Replacing the long-range repulsion in a 12-dot piece of the triangular lattice by a short-range lower bound

The dots, with one orbital each, lie on a triangular grid:

 1   2
   3   4   5
     6   7   8   9
      10      11  12

The 20 nearest-neighbour bonds are 1–2–3–4–5, 6–7–8–9, 11–12, 1–3, 2–4, 3–6, 4–6, 4–7, 5–7, 5–8, 6–10, 7–10, 8–11, 9–11 and 9–12. The Hamiltonian is H = −t Σ hᵢⱼ + U Σ nᵢ↑nᵢ↓ + Σ Vᵢⱼnᵢnⱼ, where hᵢⱼ = Σσ (c†ᵢσ cⱼσ + h.c.) hops along a bond. Here t = 1 and U = 6, so energies are in units of t. The last sum has each pair of dots once. At r spacings apart, Vᵢⱼ is 1.6/r rounded to 0.01.

E₀ is the lowest energy of this finite extended Hubbard model with four electrons. How much of the repulsion can a short-range model keep, while staying below it as an operator?

Bounds are rounded outwards (lower ones down, upper ones up), and the uniform repulsion W is rounded down. Errors come from the printed numbers.

Up to one-body terms the repulsion is ½Σᵢⱼ Vᵢⱼnᵢnⱼ, with Vᵢᵢ = U. Some of its rows are:
dot 1: 6.00, 1.60, 1.60, 0.92, 0.60, 0.80, 0.60, 0.46, 0.37, 0.53, 0.37, 0.31
dot 2: 1.60, 6.00, 1.60, 1.60, 0.92, 0.92, 0.80, 0.60, 0.46, 0.60, 0.44, 0.37
dot 3: 1.60, 1.60, 6.00, 1.60, 0.80, 1.60, 0.92, 0.60, 0.44, 0.80, 0.46, 0.37
dot 4: 0.92, 1.60, 1.60, 6.00, 1.60, 1.60, 1.60, 0.92, 0.60, 0.92, 0.60, 0.46
dot 5: 0.60, 0.92, 0.80, 1.60, 6.00, 0.92, 1.60, 1.60, 0.92, 0.80, 0.80, 0.60
dot 6: 0.80, 0.92, 1.60, 1.60, 0.92, 6.00, 1.60, 0.80, 0.53, 1.60, 0.60, 0.44

Put xᵢ = nᵢ − ρᵢ, with ρ = (0.31, 0.33, 0.39, 0.36, 0.21, 0.32, 0.33, 0.38, 0.43, 0.14, 0.41, 0.39) rounded from the density of H's numerical ground state, so that Σxᵢ = 0; all eigenvalues below are on such neutral vectors. If V − W is positive semidefinite on them, dropping ½x·(V − W)x can only lower the energy. This is Onsager's argument, and it leaves the repulsion W and a one-body potential. The simpler model's ground state, tried in the full H, also gives an upper bound. A uniform on-site W can be as large as V's least eigenvalue, 3.745, whose charge pattern is (0.16, −0.20, −0.20, 0.51, −0.25, −0.02, −0.42, 0.50, −0.20, 0.16, −0.21, 0.16). With W = 3.74, the dropped term's mean in H's numerical ground state is spread over V's eigenvectors as follows.

eigenvalue v | ⟨x²⟩ along it | ½(v − 3.74)⟨x²⟩
3.745 | 0.3295 | 0.001
3.906 | 0.3122 | 0.026
3.999 | 0.3451 | 0.045
4.117 | 0.2557 | 0.048
4.361 | 0.3259 | 0.101
4.430 | 0.3189 | 0.110
4.612 | 0.2908 | 0.127
4.979 | 0.2587 | 0.160
5.830 | 0.1921 | 0.201
6.831 | 0.1460 | 0.226
8.780 | 0.0786 | 0.198

A small semidefinite program then chooses, for each of three ranges, a W that is positive semidefinite on neutral vectors and makes that mean nearly least, and V − W ⪰ 0 is checked exactly after rounding. The longest-ranged W is not shown. The table has each entry where some W isn't 0.

dot or pair | V | W on-site | W up to one bond
1 | 6.00 | 4.11 | 5.25
2 | 6.00 | 4.17 | 4.99
3 | 6.00 | 3.97 | 4.69
4 | 6.00 | 3.27 | 4.52
5 | 6.00 | 4.35 | 4.48
6 | 6.00 | 3.73 | 4.94
7 | 6.00 | 3.81 | 4.68
8 | 6.00 | 3.18 | 4.49
9 | 6.00 | 4.28 | 5.07
10 | 6.00 | 4.19 | 5.15
11 | 6.00 | 4.20 | 4.71
12 | 6.00 | 4.00 | 5.30
1–2 | 1.60 | 0 | 0.82
1–3 | 1.60 | 0 | 0.64
2–3 | 1.60 | 0 | 0.58
2–4 | 1.60 | 0 | 0.50
3–4 | 1.60 | 0 | 0.33
3–6 | 1.60 | 0 | 0.48
4–5 | 1.60 | 0 | 0.43
4–6 | 1.60 | 0 | 0.38
4–7 | 1.60 | 0 | 0.40
5–7 | 1.60 | 0 | 0.40
5–8 | 1.60 | 0 | 0.40
6–7 | 1.60 | 0 | 0.59
6–10 | 1.60 | 0 | 0.78
7–8 | 1.60 | 0 | 0.40
7–10 | 1.60 | 0 | 0.64
8–9 | 1.60 | 0 | 0.50
8–11 | 1.60 | 0 | 0.34
9–11 | 1.60 | 0 | 0.63
9–12 | 1.60 | 0 | 0.88
11–12 | 1.60 | 0 | 0.67

Each interacting model's energy is certified by Cholesky factorization in every spin sector, in about 2.2 s. The best determinant found, which breaks spin symmetry with |n↑ − n↓| up to 0.32, gives −5.863, which is 0.540 above the last row's upper bound. Errors are measured from that bound, as shares of this correlation energy.

W | largest eigenvalue of V − W | dropped term's mean in H's state | Σ⟨nᵢ↑nᵢ↓⟩ in the simpler model | E₀ ≥ | E₀ ≤ | lower bound's error
none (Hartree) | 8.78 | 6.578 | 0.34 | −13.517 | −5.316 | 1317%
uniform on-site | 5.04 | 1.243 | 0.16 | −7.711 | −6.323 | 242%
on-site | 4.83 | 0.994 | 0.16 | −7.458 | −6.329 | 195%
up to one bond | 2.35 | 0.272 | 0.14 | −6.684 | −6.394 | 52%
up to two bonds | 0.35 | 0.084 | 0.13 | −6.488 | −6.402 | 16%
all of V | 0.00 | 0.000 | 0.13 | −6.404 | −6.403 | –

Cutting V off in the fluctuations x, while keeping the one-body potential, isn't safe. Taking U alone or U and the bonds' Vᵢⱼ as W leaves least eigenvalues of −2.26 and −2.54 in V − W, and gives energies of about −4.480 and −6.179, both above E₀.